A ground-state mean from energy bounds: the cluster model in a field on an infinite decorated chain of three sites per cell

Each site has a spin ½ with Pauli matrices X, Y, Z, and a string is a product of these. H is the sum of h over all shifts of the site numbers by multiples of 3. Its ground-state energy is e₀ for each copy of h. Enclose ⟨O⟩ in any ground state that those shifts leave unchanged, for
  (a) h = −Z₂X₄Z₅Z₈ − Z₁Z₂Z₄X₅Z₆Z₇Z₈ − 2Z₂X₃ − X₁ − X₂ − X₃
    O = Z₂X₃
  (b) h = −2Z₂X₄Z₅Z₈ − Z₁Z₂Z₄X₅Z₆Z₇Z₈ − 2Z₂X₃ − 3X₁ − X₂ − 3X₃
    O = X₁ + X₂ + X₃
  (c) h = −Z₂X₄Z₅Z₈ − Z₁Z₂Z₄X₅Z₆Z₇Z₈ − Z₂X₃ − 3X₁ − 3X₂ − 3X₃
    O = X₁ + X₂ + X₃
  (d) h = −3Z₂X₄Z₅Z₈ − 2Z₁Z₂Z₄X₅Z₆Z₇Z₈ − 3Z₂X₃ − 3X₁ − X₂ − 3X₃
    O = Z₁Z₂Z₄X₅Z₆Z₇Z₈

Bounds are rounded outwards (lower ones down, upper ones up). Percentages come from the rounded numbers as printed.

(a) For an upper bound, take these blocks side by side (unnormalized, with Z = 1 on ↑), repeated every three sites:
  |↑⟩ + |↓⟩ on site 1, with ⟨X₁⟩ = 1, ⟨Z₁⟩ = 0
  7|↑⟩ + |↓⟩ on site 2, with ⟨X₂⟩ = 7/25, ⟨Z₂⟩ = 24/25
  |↑⟩ + |↓⟩ on site 3, with ⟨X₃⟩ = 1, ⟨Z₃⟩ = 0
A term's mean is the product of its parts' means in the blocks. This gives ⟨h⟩ = −(24/25)·(24/25)·(24/25) − 2·(24/25) − 1 − 7/25 − 1 ≤ −5.0847.

From here on, consider only states that H's shifts leave unchanged, so that a string and its shifts have the same mean. If K = h + λO has ⟨K⟩ ≥ L in every such state, then in a ground state λ⟨O⟩ is at least L minus the trial energy.

For λ = 2, K = −Z₂X₄Z₅Z₈ − Z₁Z₂Z₄X₅Z₆Z₇Z₈ − X₁ − X₂ − X₃. On any set of mutually anticommuting strings P, Σ⟨P⟩² ≤ 1, because the operator Σ⟨P⟩P has the mean Σ⟨P⟩² and squares to that same number. These inequalities can be added with weights. The weighted sets
  5 × {Z₂X₄Z₅Z₈, X₂}
  4 × {Z₁Z₂Z₄X₅Z₆Z₇Z₈, X₁}
  4 × {Z₁Z₂Z₄X₅Z₆Z₇Z₈, X₆}
add up to 5⟨Z₂X₄Z₅Z₈⟩² + 8⟨Z₁Z₂Z₄X₅Z₆Z₇Z₈⟩² + 4⟨X₁⟩² + 5⟨X₂⟩² + 4⟨X₃⟩² ≤ 13. By Cauchy–Schwarz, with each squared coupling divided by its coefficient in that sum,
  ⟨K⟩² ≤ 13·(1/5 + 1/8 + 1/4 + 1/5 + 1/4) = 533/40,
so ⟨O⟩ ≥ (−√(533/40) + 5.0847)/2 ≥ 0.717.

From above we keep the trivial ⟨O⟩ ≤ 1.

Hence 0.717 ≤ ⟨O⟩ ≤ 1.000, which is 14% of [−1, 1]. Numerically (uncertified, on a ring of 12 sites) ⟨O⟩ ≈ 0.981.

(b) For an upper bound, take these blocks side by side, repeated every three sites:
  |↑↑⟩ + |↓↑⟩ on sites 1 and 2, with ⟨X₁⟩ = ⟨Z₂⟩ = ⟨X₁Z₂⟩ = 1, ⟨X₂⟩ = ⟨Z₁X₂⟩ = ⟨Z₁Z₂⟩ = 0
  |↑⟩ + |↓⟩ on site 3, with ⟨X₃⟩ = 1, ⟨Z₃⟩ = 0
This gives ⟨h⟩ = −2 − 2 − 3 − 3 = −10.

For λ = 1, K = −2Z₂X₄Z₅Z₈ − Z₁Z₂Z₄X₅Z₆Z₇Z₈ − 2Z₂X₃ − 2X₁ − 2X₃. The weighted sets
  1 × {Z₂X₃}
  1 × {Z₂X₄Z₅Z₈}
  1 × {Z₁Z₂Z₄X₅Z₆Z₇Z₈, X₁}
  1 × {Z₁Z₂Z₄X₅Z₆Z₇Z₈, X₆}
add up to ⟨Z₂X₄Z₅Z₈⟩² + 2⟨Z₁Z₂Z₄X₅Z₆Z₇Z₈⟩² + ⟨Z₂X₃⟩² + ⟨X₁⟩² + ⟨X₃⟩² ≤ 4. By Cauchy–Schwarz,
  ⟨K⟩² ≤ 4·(4 + 1/2 + 4 + 4 + 4) = 66,
so ⟨O⟩ ≥ (−√66 + 10) ≥ 1.875.

For λ = −3/2, K = −2Z₂X₄Z₅Z₈ − Z₁Z₂Z₄X₅Z₆Z₇Z₈ − 2Z₂X₃ − (9/2)X₁ − (5/2)X₂ − (9/2)X₃. The weighted sets
  1 × {Z₂X₃, X₂}
  1 × {Z₂X₄Z₅Z₈, X₂}
  2 × {Z₁Z₂Z₄X₅Z₆Z₇Z₈, X₁}
  2 × {Z₁Z₂Z₄X₅Z₆Z₇Z₈, X₆}
add up to ⟨Z₂X₄Z₅Z₈⟩² + 4⟨Z₁Z₂Z₄X₅Z₆Z₇Z₈⟩² + ⟨Z₂X₃⟩² + 2⟨X₁⟩² + 2⟨X₂⟩² + 2⟨X₃⟩² ≤ 6. By Cauchy–Schwarz,
  ⟨K⟩² ≤ 6·(4 + 1/4 + 4 + (81/4)/2 + (25/4)/2 + (81/4)/2) = 759/4,
so ⟨O⟩ ≤ (√(759/4) − 10)/(3/2) ≤ 2.517.

Hence 1.875 ≤ ⟨O⟩ ≤ 2.517, which is 11% of [−3, 3]. Numerically ⟨O⟩ ≈ 2.112.

(c) For an upper bound, take these blocks side by side, repeated every three sites:
  |↑⟩ + |↓⟩ on site 1, with ⟨X₁⟩ = 1, ⟨Z₁⟩ = 0
  2|↑⟩ + |↓⟩ on site 2, with ⟨X₂⟩ = 4/5, ⟨Z₂⟩ = 3/5
  |↑⟩ + |↓⟩ on site 3, with ⟨X₃⟩ = 1, ⟨Z₃⟩ = 0
This gives ⟨h⟩ = −(3/5)·(3/5)·(3/5) − 3/5 − 3 − 3·(4/5) − 3 = −9.216.

For λ = 2, K = −Z₂X₄Z₅Z₈ − Z₁Z₂Z₄X₅Z₆Z₇Z₈ − Z₂X₃ − X₁ − X₂ − X₃. The weighted sets
  1 × {Z₂X₃, X₂}
  1 × {Z₂X₄Z₅Z₈, X₂}
  1 × {Z₁Z₂Z₄X₅Z₆Z₇Z₈, X₁}
  1 × {Z₁Z₂Z₄X₅Z₆Z₇Z₈, X₆}
add up to ⟨Z₂X₄Z₅Z₈⟩² + 2⟨Z₁Z₂Z₄X₅Z₆Z₇Z₈⟩² + ⟨Z₂X₃⟩² + ⟨X₁⟩² + 2⟨X₂⟩² + ⟨X₃⟩² ≤ 4. By Cauchy–Schwarz,
  ⟨K⟩² ≤ 4·(1 + 1/2 + 1 + 1 + 1/2 + 1) = 20,
so ⟨O⟩ ≥ (−√20 + 9.216)/2 ≥ 2.371.

From above we keep the trivial ⟨O⟩ ≤ 3.

Hence 2.371 ≤ ⟨O⟩ ≤ 3.000, which is 10% of [−3, 3]. Numerically ⟨O⟩ ≈ 2.834.

(d) For an upper bound, take these blocks side by side, repeated every three sites:
  |↑↑⟩ + |↓↑⟩ on sites 1 and 2, with ⟨X₁⟩ = ⟨Z₂⟩ = ⟨X₁Z₂⟩ = 1, ⟨X₂⟩ = ⟨Z₁X₂⟩ = ⟨Z₁Z₂⟩ = 0
  |↑⟩ + |↓⟩ on site 3, with ⟨X₃⟩ = 1, ⟨Z₃⟩ = 0
This gives ⟨h⟩ = −3 − 3 − 3 − 3 = −12.

For λ = 2, K = −3Z₂X₄Z₅Z₈ − 3Z₂X₃ − 3X₁ − X₂ − 3X₃. The weighted sets
  1 × {X₁}
  1 × {X₃}
  1 × {Z₂X₃, X₂}
  1 × {Z₂X₄Z₅Z₈, X₂}
add up to ⟨Z₂X₄Z₅Z₈⟩² + ⟨Z₂X₃⟩² + ⟨X₁⟩² + 2⟨X₂⟩² + ⟨X₃⟩² ≤ 4. By Cauchy–Schwarz,
  ⟨K⟩² ≤ 4·(9 + 9 + 9 + 1/2 + 9) = 146,
so ⟨O⟩ ≥ (−√146 + 12)/2 ≥ −0.042.

For λ = −3, K = −3Z₂X₄Z₅Z₈ − 5Z₁Z₂Z₄X₅Z₆Z₇Z₈ − 3Z₂X₃ − 3X₁ − X₂ − 3X₃. The weighted sets
  3 × {Z₂X₃, X₂}
  3 × {Z₂X₄Z₅Z₈, X₂}
  4 × {Z₁Z₂Z₄X₅Z₆Z₇Z₈, X₁}
  4 × {Z₁Z₂Z₄X₅Z₆Z₇Z₈, X₆}
add up to 3⟨Z₂X₄Z₅Z₈⟩² + 8⟨Z₁Z₂Z₄X₅Z₆Z₇Z₈⟩² + 3⟨Z₂X₃⟩² + 4⟨X₁⟩² + 6⟨X₂⟩² + 4⟨X₃⟩² ≤ 14. By Cauchy–Schwarz,
  ⟨K⟩² ≤ 14·(9/3 + 25/8 + 9/3 + 9/4 + 1/6 + 9/4) = 2317/12,
so ⟨O⟩ ≤ (√(2317/12) − 12)/3 ≤ 0.632.

Hence −0.042 ≤ ⟨O⟩ ≤ 0.632, which is 34% of [−1, 1]. Numerically ⟨O⟩ ≈ 0.170.